Zero-point energy of ⁷Li¹³⁸Ba from local energies

The ²Σ⁺ state of ⁷Li¹³⁸Ba, not rotating and with electron spin ignored, is modelled in cm⁻¹ on the whole line by

H = −3.636 d²/dx² + V, V = 2085y² + 620y³ + 150y⁴, y = 1 − e⁻ˣ < 1.

Here x = 1.2(r − 3.737) for a bond length r in Å, and the reduced mass 6.6763 u gives the kinetic coefficient K = 3.636. V was fitted to B3LYP/def2-TZVPP energies from 3.17 to 4.87 Å (rms error 0.6 cm⁻¹ about its unrounded minimum) and made to keep a single well outside that range; the rounded numbers define H.

Enclose the lowest eigenvalue E₀, and test the spectroscopic formulas for ⁷Li¹³⁸Ba against it. All claims are about this model, not about experiment.

Bounds, including any figure marked "at least", are rounded outwards (lower ones down, upper ones up). Slacks and percentages come from the printed numbers.

Expanding, V = 2085(x² − 0.7026x³ + 0.2092x⁴ + …). Perturbation theory then gives levels Y₀₀ + ωₑ(v + ½) − ωₑxₑ(v + ½)², with ωₑ = 2√(3.636·2085) = 174.13857, ωₑxₑ = 2.22465 and Dunham's constant Y₀₀ = −0.10739.

A Morse curve D(y − η)² has levels (2v + 1)√(KD)(1 − η) − K(v + ½)². With D = 1460.2 and η = −0.0113, V minus that curve is about −0.1865 − 33y + 624.8y² + 620y³ + 150y⁴, which is at least −0.612 (lowest at y = 0.025). So

E₀ ≥ √(3.636·1460.2)·1.0113 − 3.636/4 − 0.612 ≥ 72.16.

For A = d/dx + W(y), H = K A†A + U with U = V − KW² + K(1 − y)dW/dy, so E₀ ≥ min U. A linear W repeats the Morse comparison. A term wy² in W would cancel the 620y³ at w ≈ 3.57, and keeps U bounded below for |w| < √(150/3.636) = 6.42. Take

W = −0.3509 + 23.875y + 3.55y²,
U ≈ 86.3618 − 0.07099y − 4.334y² + 3.653y³ + 104.2y⁴.

U has minima 86.3152 at y = −0.154 and 86.3168 at y = 0.136, so E₀ ≥ 86.315. That removes 99% of the Morse bound's slack. It is still 0.094 under the best upper bound below, 86.4094273. In an uncertified grid solution the discarded K⟨A†A⟩ accounts for 0.00035 cm⁻¹, and the rest is the mean of U above the bound.

From above, take φ = exp(−23.62x − 23.9e⁻ˣ). Integrating by parts, 47.8⟨yⁿ⁺¹⟩ = (0.56 − n)⟨yⁿ⟩ + n⟨yⁿ⁻¹⟩, so ⟨y⟩ = 0.01172, ⟨y²⟩ = 0.0208127, ⟨y³⟩ = −0.000137 and ⟨y⁴⟩ = 0.001313. The kinetic energy is 3.636·23.62/2, and

E₀ ≤ ⟨H⟩ ≈ 42.9412 + 43.3944 − 0.0848 + 0.1970, at most 86.448.

The local energy Hφ/φ ≈ 86.615 − 38.24y + 8.08y² + 620y³ + 150y⁴ has variance σ² = 20.391. Also V ≥ 1490(y + 0.032)² − 5.1, which puts E₁ above 214.5. Temple's inequality, E₀ ≥ ⟨H⟩ − σ²/(E₁ − ⟨H⟩), then lowers ⟨H⟩ by 20.391/(214.5 − 86.448) ≈ 0.1592, to E₀ ≥ 86.288.

Now multiply φ by a polynomial F(y). Any positive ψ gives Barta's bound E₀ ≥ min Hψ/ψ, which is the factorization with W = −ψ′/ψ; a linear program chooses F for it. Temple's bound uses the F of lowest energy (Ritz's). Each slack is the distance below 86.4094273, relative to the anharmonic shift |E₀ − ωₑ/2| = 0.660.

degree ≤ | Barta | slack | Temple | slack | Ritz (upper) | time
0 | −4335.49 | 670000% | 86.288 | 18% | 86.448 | 300 ms
2 | −1798.39 | 286000% | 86.30 | 17% | 86.446 | 500 ms
4 | −391.96 | 72500% | 86.4078 | 0.25% | 86.40967 | 500 ms
6 | 85.24 | 177% | 86.409415 | 0.0019% | 86.4094290 | 600 ms
8 | 86.4035 | 0.90% | 86.4094256 | 0.00026% | 86.4094273 | 2.1 s

Barta's certificate for degree ≤ 6 is F = 1 + 0.072y + 0.11y² − 1.116y³ + 0.986y⁴ + 2.444y⁵ + 1.247y⁶. Its local energy dips to 85.840 at y = −2.843, 85.551 at y = −1.040, 85.261 at y = −0.143 and 85.249 at y = 0.143, while φ has an rms width of 0.14 in y. Sturm's theorem shows that neither F nor (H − 85.24)(Fφ)/φ has a root with y ≤ 1.

Barta's bound passes Temple's for φ alone at degree 8. For ⁷Li¹³⁸Ba the best enclosure is 86.4094256 ≤ E₀ ≤ 86.4094273 cm⁻¹. Hence ωₑ/2 = 87.069 is too high by at least 0.65, ωₑ/2 − ωₑxₑ/4 = 86.513 is too high by at least 0.10 and ωₑ/2 − ωₑxₑ/4 + Y₀₀ = 86.40573 is too low by at least 0.0036.

Gaps and ratios use the printed bounds unless stated. Intermediate decimals and uncertified values are each rounded from full precision. The final lower bound is the table's at degree 8, and the worked certificates are lower rungs.